Frustrating spins 1/2 on a triangular orthobicupola

All 12 sites have spin s = 1/2. H = Σ J Sᵢ·Sⱼ over 24 bonds:
J = 2 on 1–7, 1–10, 3–8, 3–11, 5–9, 5–12
J = 1 on 1–2, 1–6, 2–3, 3–4, 4–5, 5–6
J = x on 2–7, 2–10, 4–8, 4–11, 6–9, 6–12, 7–8, 7–9, 8–9, 10–11, 10–12, 11–12
As x rises from 0, bound the first point x* at which the ground state's total spin changes.

Bounds are rounded outwards (lower ones down, upper ones up), and the intercepts and slopes of the states' lines are rounded up. Percentages come from the printed bounds.

Write H = A + xB. For x ≤ 0, Lieb–Mattis applies to the sublattices {1,3,5} and {2,4,6…12}, of spins 3×1/2 = 3/2 and 9×1/2 = 9/2, so S = 3. Let E be the lowest energy with S = 3, and F that of the other 6 sectors. Certified diagonalization (<0.1 s) gives, at x = 0:
S | multiplets | energy ≥ | slope ⟨B⟩ ≤
0 | 132 | −6.566 | −0.045
1 | 297 | −6.585 | 0.108
2 | 275 | −6.771 | 0.719
3 | 154 | −7.024 | 2.354
4 | 54 | −3.348 | 2.810
5 | 11 | 0.499 | 3.001
6 | 1 | 4.499 | 3.001

Split B into solvable pieces, with S(…) summing spins:
  S₂·S(7,10) ≥ −(1/2)×(1 + 1) = −1; likewise S₄·S(8,11) and S₆·S(9,12)
  0.5 S(7,8,9)² ≥ 0.5×(1/2)×(3/2) = 0.375; likewise S(10,11,12)²
Subtract the squares' s(s+1) terms, 3×0.75 = 2.25. So B ≥ −3×1 + 2×0.375 − 2.25 = −4.5. By Weyl, F ≥ −6.771 − 4.5x while E's state at x = 0 gives E ≤ −7.023 + 2.354x, so x* ≥ 0.252/6.854 ≥ 0.0367.

E and F are concave, so they lie above their chords and below their states' lines ⟨A⟩ + x⟨B⟩. The spin holds while one of E's lines is under F's chords, and has changed once one of F's lines is under E's chords. A coarse scan first finds the spin changed at x = 0.5, so start there.
x = 0.5: E ≥ −5.949 with line −6.892 + 1.888x, and F ≥ −7.378 (S = 0) with line −5.763 − 3.227x.
  −7.023 + 2.354x minus F's chord is −0.252 at 0 and 1.532 at 0.5, so x* ≥ 0.5×0.252/1.784 ≥ 0.070.
  S = 2's line from x = 0, −6.77 + 0.719x, minus E's chord is 0.254 at 0 and −0.4615 at 0.5, so x* ≤ 0.5×0.254/0.7155 ≤ 0.18.
x = 0.1: E ≥ −6.792 with line −7.02 + 2.287x, and F ≥ −6.718 (S = 2) with line −6.752 + 0.351x.
  [0, 0.1] is safe: at worst, at 0.1, −6.791 < −6.718.
  −7.02 + 2.287x minus F's chord is −0.0733 at 0.1 and 1.5015 at 0.5, so x* ≥ 0.1 + 0.4×0.0733/1.5748 ≥ 0.118.
  −6.752 + 0.351x minus E's chord is 0.0751 at 0.1 and −0.6275 at 0.5, so x* ≤ 0.1 + 0.4×0.0751/0.7026 ≤ 0.143.
x = 0.15: E ≥ −6.6783 with line −7.0156 + 2.2495x, and F ≥ −6.7036 (S = 2) with line −6.7337 + 0.2009x.
  −7.0156 + 2.2495x minus F's chord is −0.07265 at 0.1 and 0.025425 at 0.15, so x* ≥ 0.1 + 0.05×0.07265/0.098075 ≥ 0.1370.
  −6.7337 + 0.2009x minus E's chord is 0.07839 at 0.1 and −0.025265 at 0.15, so x* ≤ 0.1 + 0.05×0.07839/0.103655 ≤ 0.1379.
x = 0.1374: E ≥ −6.7067 with line −7.017 + 2.2592x, and F ≥ −6.7064 (S = 2) with line −6.7387 + 0.236x.
  [0.1, 0.1374] is safe: at worst, at 0.1374, −6.7065 < −6.7064.
  −7.017 + 2.2592x minus F's chord is −0.00018592 at 0.1374 and 0.02548 at 0.15, so x* ≥ 0.1374 + 0.0126×0.00018592/0.02566592 ≥ 0.1374.
  −6.7387 + 0.236x minus E's chord is 0.0004264 at 0.1374 and −0.025 at 0.15, so x* ≤ 0.1374 + 0.0126×0.0004264/0.0254264 ≤ 0.1377.

So 0.1374 ≤ x* ≤ 0.1377. The width is 0.22% of the lower end, and Weyl's bound reached 27% of that end. To first order in x, S = 2 would cross at (−6.771 + 7.024)/(2.354 − 0.719) ≈ 0.155. Classical spins start to cant near 0.140. Further diagonalization finds a ground state with S = 2 at x = 0.138; S = 0 at x = 0.5, 1, 1.5, 2, 3, 5 and 10.